Temple's inequality for a Hulthén potential with exponential terms

(a) A particle in three dimensions has H = −∇² + V with V = −1/(e^r − 1) − 10e^(−r) (ħ²/2m = 1). E₀ is its lowest energy. Enclose E₀ from the mean and variance of H in simple states, with a proved bound on the next level.
(b) As in (a), with V = −2/(e^r − 1) − 10e^(−r).
(c) As in (a), with V = −4/(e^r − 1) − 10e^(−r).

Bounds are rounded outwards (lower ones down, upper ones up), ρ is rounded down, and energy variances are rounded up. Gaps and percentages come from the rounded numbers as printed.

(a) The ground state has no node, so work among s states. On u = rψ, with u(0) = 0, H acts as −u″ + Vu. Put z = 1 − e^(−r) ∈ (0, 1), so that z′ = 1 − z and V = −1/z − 9 + 10z.

Let E₁ be the bottom of the rest of the spectrum in this sector. The Hulthén potential V₀ = −7/z has levels eₙ = −(7 + (n + 1)²)²/(2n + 2)² while (n + 1)² < 7, and a continuum from −7. Since
  z(V − V₀ − 32/5) = 6 − 77z/5 + 10z² = 10(z − 77/100)² + 71/1000 ≥ 0
min–max gives E₁ ≥ −121/16 + 32/5 = −93/80.

If E₁ ≥ ρ, then (H − E₀)(H − ρ) ≥ 0, so a state of mean energy η < ρ and variance σ² gives Temple's bounds η − σ²/(ρ − η) ≤ E₀ ≤ η. Take ρ = −6/5.

For u = φ = z e^(−2r/3), (H + 106/9)u = (4/(3z) + 10z)φ. Averaging over the normalized φ², ⟨zⁿ⁺¹⟩/⟨zⁿ⟩ = 3(n + 3)/(3n + 13), so ⟨1/z²⟩ = 35/9, ⟨1/z⟩ = 5/3, ⟨z⟩ = 9/13 and ⟨z²⟩ = 27/52. Then
  (u, (H + 106/9)u) = ⟨4/(3z) + 10z⟩ = 20/9 + 90/13 = 1070/117
  ‖(H + 106/9)u‖² = ⟨16/(9z²) + 80/3 + 100z²⟩ = 560/81 + 80/3 + 675/13 = 90035/1053
so η = −106/9 + 1070/117 = −308/117 and σ² = 90035/1053 − (1070/117)² < 1.87. Thus E₀ ≥ −308/117 − 1.87/(−6/5 + 308/117) > −3.938.

For u = (1 + 5z/3)φ with φ = z e^(−3r/2), (H + 3)u = (−1/(3z) + 73/12 − 245z/12 + 50z²/3)φ. Averaging over the normalized φ², ⟨zⁿ⁺¹⟩/⟨zⁿ⟩ = (n + 3)/(n + 6), so ⟨1/z²⟩ = 10, ⟨1/z⟩ = 5/2, ⟨z⟩ = 1/2, ⟨z²⟩ = 2/7, ⟨z³⟩ = 5/28 and ⟨z⁴⟩ = 5/42. Then
  ‖u‖² = ⟨1 + 10z/3 + 25z²/9⟩ = 1 + 5/3 + 50/63 = 218/63
  (u, (H + 3)u) = ⟨−1/(3z) + 199/36 − 185z/18 − 625z²/36 + 250z³/9⟩ = −5/6 + 199/36 − 185/36 − 625/126 + 625/126 = −4/9
  ‖(H + 3)u‖² = ⟨1/(9z²) − 73/(18z) + 7289/144 − 18685z/72 + 89225z²/144 − 6125z³/9 + 2500z⁴/9⟩ = 10/9 − 365/36 + 7289/144 − 18685/144 + 89225/504 − 4375/36 + 6250/189 = 617/1512
so η = −3 + (−4/9)/(218/63) = −341/109 and σ² = (617/1512)/(218/63) − (14/109)² < 0.102. Thus E₀ ≥ −341/109 − 0.102/(−6/5 + 341/109) > −3.182.

So −3.182 ≤ E₀ ≤ −3.128, a gap of 1.7% of the binding energy. Numerically (uncertified) E₀ ≈ −3.1350. On the same scale the lower bounds −3.938 and −3.182 miss it by 26% and 1.5%, and the upper bounds −2.632 and −3.128 by 16% and 0.22%. Weinstein's η − σ, which is first order in σ, gives only E₀ ≥ −3.448 for the last state.

(b) Put z = 1 − e^(−r) ∈ (0, 1), so that z′ = 1 − z and V = −2/z − 8 + 10z.

The Hulthén potential V₀ = −7/z has levels eₙ = −(7 + (n + 1)²)²/(2n + 2)² while (n + 1)² < 7, and a continuum from −7. Since
  z(V − V₀ − 49/8) = 5 − 113z/8 + 10z² = 10(z − 113/160)² + 31/2560 ≥ 0
min–max gives E₁ ≥ −121/16 + 49/8 = −23/16.

Take ρ = −23/16.

For u = φ = z e^(−r), (H + 12)u = (1/z + 10z)φ. Averaging over the normalized φ², ⟨zⁿ⁺¹⟩/⟨zⁿ⟩ = (n + 3)/(n + 5), so ⟨1/z²⟩ = 6, ⟨1/z⟩ = 2, ⟨z⟩ = 3/5 and ⟨z²⟩ = 2/5. Then
  (u, (H + 12)u) = ⟨1/z + 10z⟩ = 2 + 6 = 8
  ‖(H + 12)u‖² = ⟨1/z² + 20 + 100z²⟩ = 6 + 20 + 40 = 66
so η = −12 + 8 = −4 and σ² = 66 − 8² = 2. Thus E₀ ≥ −4 − 2/(−23/16 + 4) = −196/41 > −4.781.

For u = (1 + 7z/6)φ with φ = z e^(−5r/3), (H + 4)u = (4/3 − 559z/54 + 35z²/3)φ. Averaging over the normalized φ², ⟨zⁿ⁺¹⟩/⟨zⁿ⟩ = 3(n + 3)/(3n + 19), so ⟨z⟩ = 9/19, ⟨z²⟩ = 54/209, ⟨z³⟩ = 162/1045 and ⟨z⁴⟩ = 729/7315. Then
  ‖u‖² = ⟨1 + 7z/3 + 49z²/36⟩ = 1 + 21/19 + 147/418 = 1027/418
  (u, (H + 4)u) = ⟨4/3 − 475z/54 − 133z²/324 + 245z³/18⟩ = 4/3 − 25/6 − 7/66 + 441/209 = −520/627
  ‖(H + 4)u‖² = ⟨16/9 − 2236z/81 + 403201z²/2916 − 19565z³/81 + 1225z⁴/9⟩ = 16/9 − 2236/171 + 403201/11286 − 7826/209 + 2835/209 = 325/594
so η = −4 + (−520/627)/(1027/418) = −1028/237 and σ² = (325/594)/(1027/418) − (80/237)² < 0.109. Thus E₀ ≥ −1028/237 − 0.109/(−23/16 + 1028/237) > −4.376.

So −4.376 ≤ E₀ ≤ −4.337, a gap of 0.90% of the binding energy. Numerically (uncertified) E₀ ≈ −4.3575. On the same scale the lower bounds −4.781 and −4.376 miss it by 9.7% and 0.42%, and the upper bounds −4.000 and −4.337 by 8.2% and 0.47%. Weinstein's η − σ, which is first order in σ, gives only E₀ ≥ −4.668 for the last state.

(c) Put z = 1 − e^(−r) ∈ (0, 1), so that z′ = 1 − z and V = −4/z − 6 + 10z.

The Hulthén potential V₀ = −9/z has levels eₙ = −(9 + (n + 1)²)²/(2n + 2)² while (n + 1)² < 9, and a continuum from −9. Since
  z(V − V₀ − 8) = 5 − 14z + 10z² = 10(z − 7/10)² + 1/10 ≥ 0
min–max gives E₁ ≥ −169/16 + 8 = −41/16.

Take ρ = −41/16.

For u = φ = z e^(−7r/4), (H + 217/16)u = (1/(2z) + 10z)φ. Averaging over the normalized φ², ⟨zⁿ⁺¹⟩/⟨zⁿ⟩ = 2(n + 3)/(2n + 13), so ⟨1/z²⟩ = 99/8, ⟨1/z⟩ = 11/4, ⟨z⟩ = 6/13 and ⟨z²⟩ = 16/65. Then
  (u, (H + 217/16)u) = ⟨1/(2z) + 10z⟩ = 11/8 + 60/13 = 623/104
  ‖(H + 217/16)u‖² = ⟨1/(4z²) + 10 + 100z²⟩ = 99/32 + 10 + 320/13 = 15687/416
so η = −217/16 + 623/104 = −1575/208 and σ² = 15687/416 − (623/104)² < 1.83. Thus E₀ ≥ −1575/208 − 1.83/(−41/16 + 1575/208) > −7.9375.

For u = (1 + z)φ with φ = z e^(−5r/2), (H + 8)u = (7/4 − 33z/4 + 10z²)φ. Averaging over the normalized φ², ⟨zⁿ⁺¹⟩/⟨zⁿ⟩ = (n + 3)/(n + 8), so ⟨z⟩ = 3/8, ⟨z²⟩ = 1/6, ⟨z³⟩ = 1/12 and ⟨z⁴⟩ = 1/22. Then
  ‖u‖² = ⟨1 + 2z + z²⟩ = 1 + 3/4 + 1/6 = 23/12
  (u, (H + 8)u) = ⟨7/4 − 13z/2 + 7z²/4 + 10z³⟩ = 7/4 − 39/16 + 7/24 + 5/6 = 7/16
  ‖(H + 8)u‖² = ⟨49/16 − 231z/8 + 1649z²/16 − 165z³ + 100z⁴⟩ = 49/16 − 693/64 + 1649/96 − 55/4 + 50/11 = 437/2112
so η = −8 + (7/16)/(23/12) = −715/92 and σ² = (437/2112)/(23/12) − (21/92)² = 325/5819. Thus E₀ ≥ −715/92 − (325/5819)/(−41/16 + 715/92) > −7.7825.

So −7.7825 ≤ E₀ ≤ −7.7717, a gap of 0.14% of the binding energy. Numerically (uncertified) E₀ ≈ −7.77439. On the same scale the lower bounds −7.9375 and −7.7825 miss it by 2.1% and 0.10%, and the upper bounds −7.5721 and −7.7717 by 2.6% and 0.035%. Weinstein's η − σ, which is first order in σ, gives only E₀ ≥ −8.0081 for the last state.